9 repelling beads joined by 11 springs

Classical beads a to i move in three dimensions. Each of the springs ab, ad, ai, bc, cd, ce, ef, eh, fg, gh, gi has the energy r²/2, and each of the 36 pairs of beads adds 1/r², r being their distance. Springs can cross. Enclose the lowest energy E₀.

Bounds are rounded outwards (lower ones down, upper ones up), the best c down, and energies in other dimensions up. Unless stated otherwise, gaps come from the printed bounds, and shares of the gap are rounded so that they add up.

For any w > 0, 1/r² ≥ m(w) − wr²/2 with m = √(2w), and equality at w = 2/r⁴. Giving each pair a weight w leaves Σ m(w) plus a quadratic form in the positions, with the matrix Ω = L − L(w), where L is the springs' graph Laplacian and L(w) that of the weights. So Ω ⪰ 0 proves E₀ ≥ Σ m(w).

Equal weights. The degrees are 3, 2, 3, 2, 3, 2, 3, 2, 2, and det(λ − L) = λ(λ − 2)²(λ − 3)(λ − 5)(λ² − 4λ + 2)(λ² − 6λ + 6). Its lowest nonzero root, 0.5858, must cover the eigenvalue 9w of L(w), so w = 0.06508 (rounded down) and E₀ ≥ 12.98.

Paths. There are 11, 13, 12 pairs at graph distances D = 1, 2, 3. Try w = c/D⁴. By Cauchy–Schwarz a pair's r² is at most D times the sum of r² along a shortest path, so it loads each spring there by c/D³, shared equally among such paths. The loads, divided by c, are
ce: 1 + 4/8 + 6/27 = 1.7222
ai gi: 1 + 3/8 + 5/27 = 1.5602
bc cd ef eh: 1 + 2/8 + 3/27 = 1.3611
ab ad fg gh: 1 + 2/8 + 2/27 = 1.3241
Loads up to 1 keep Ω ⪰ 0, so c ≈ 0.581. The unrounded c gives m ≈ 1.0776, 0.2694, 0.1197 and E₀ ≥ 16.79. Testing Ω directly allows c = 0.705, for 18.50.

Free weights. E is convex in the Gram matrix of the beads, so its minimum in 8 dimensions is easy to find, and its unrounded distances give the best w, here rounded down.
pairs | D | r | w | m | r in 3D
ab ad fg gh | 1 | 1.332 | 0.635 | 1.1269 | 1.33
ai gi | 1 | 1.407 | 0.509 | 1.0090 | 1.41
bc cd ef eh | 1 | 1.342 | 0.617 | 1.1109 | 1.34
ce | 1 | 1.471 | 0.427 | 0.9241 | 1.47
ac eg | 2 | 1.844 | 0.173 | 0.5882 | 1.84
ag | 2 | 2.490 | 0.052 | 0.3225 | 2.49
bd fh | 2 | 1.625 | 0.286 | 0.7563 | 1.62
be cf ch de | 2 | 2.492 | 0.0518 | 0.3219 | 2.50
bi di fi hi | 2 | 2.394 | 0.0608 | 0.3487 | 2.40
ae cg | 3 | 2.658 | 0.04 | 0.2828 | 2.66
af ah bg dg | 3 | 3.039 | 0.0234 | 0.2163 | 3.05
bf bh df dh | 3 | 3.209 | 0.0188 | 0.1939 | 3.01–3.42
ci ei | 3 | 2.537 | 0.0482 | 0.3105 | 2.54
Ω has the diagonal 0.909, 0.288, 0.974, 0.288, 0.974, 0.288, 0.909, 0.288, 0.642, and exact elimination finds only the positive pivots 0.909, 0.142, 0.248, 0.005, 0.179, 0.003, 0.01, 0.0009. So E₀ ≥ 20.414. Weights of 14 digits (<0.01 s) give 20.4247, and with the best of 150 descents in 3D,
20.4247 ≤ E₀ ≤ 20.4311.

Relative to the upper bound, the gap is 36% with equal weights, 18% with paths, 9.5% with the best c and 0.031% with free weights. The relaxed optimum spans 4 dimensions (numerically), with Σx² = 13.2, 5.49, 1.32, 1.32 along its principal axes. The trial has Σx² = 13.2, 5.48, 2.62. Of the gap, from unrounded values, 0.4% is the quadratic form Ω, and the tangents lose 99.6%, led by the row of bf (98.5%). The best energies found in 1D (31.6414) and in 2D (21.7190) obey the same bound.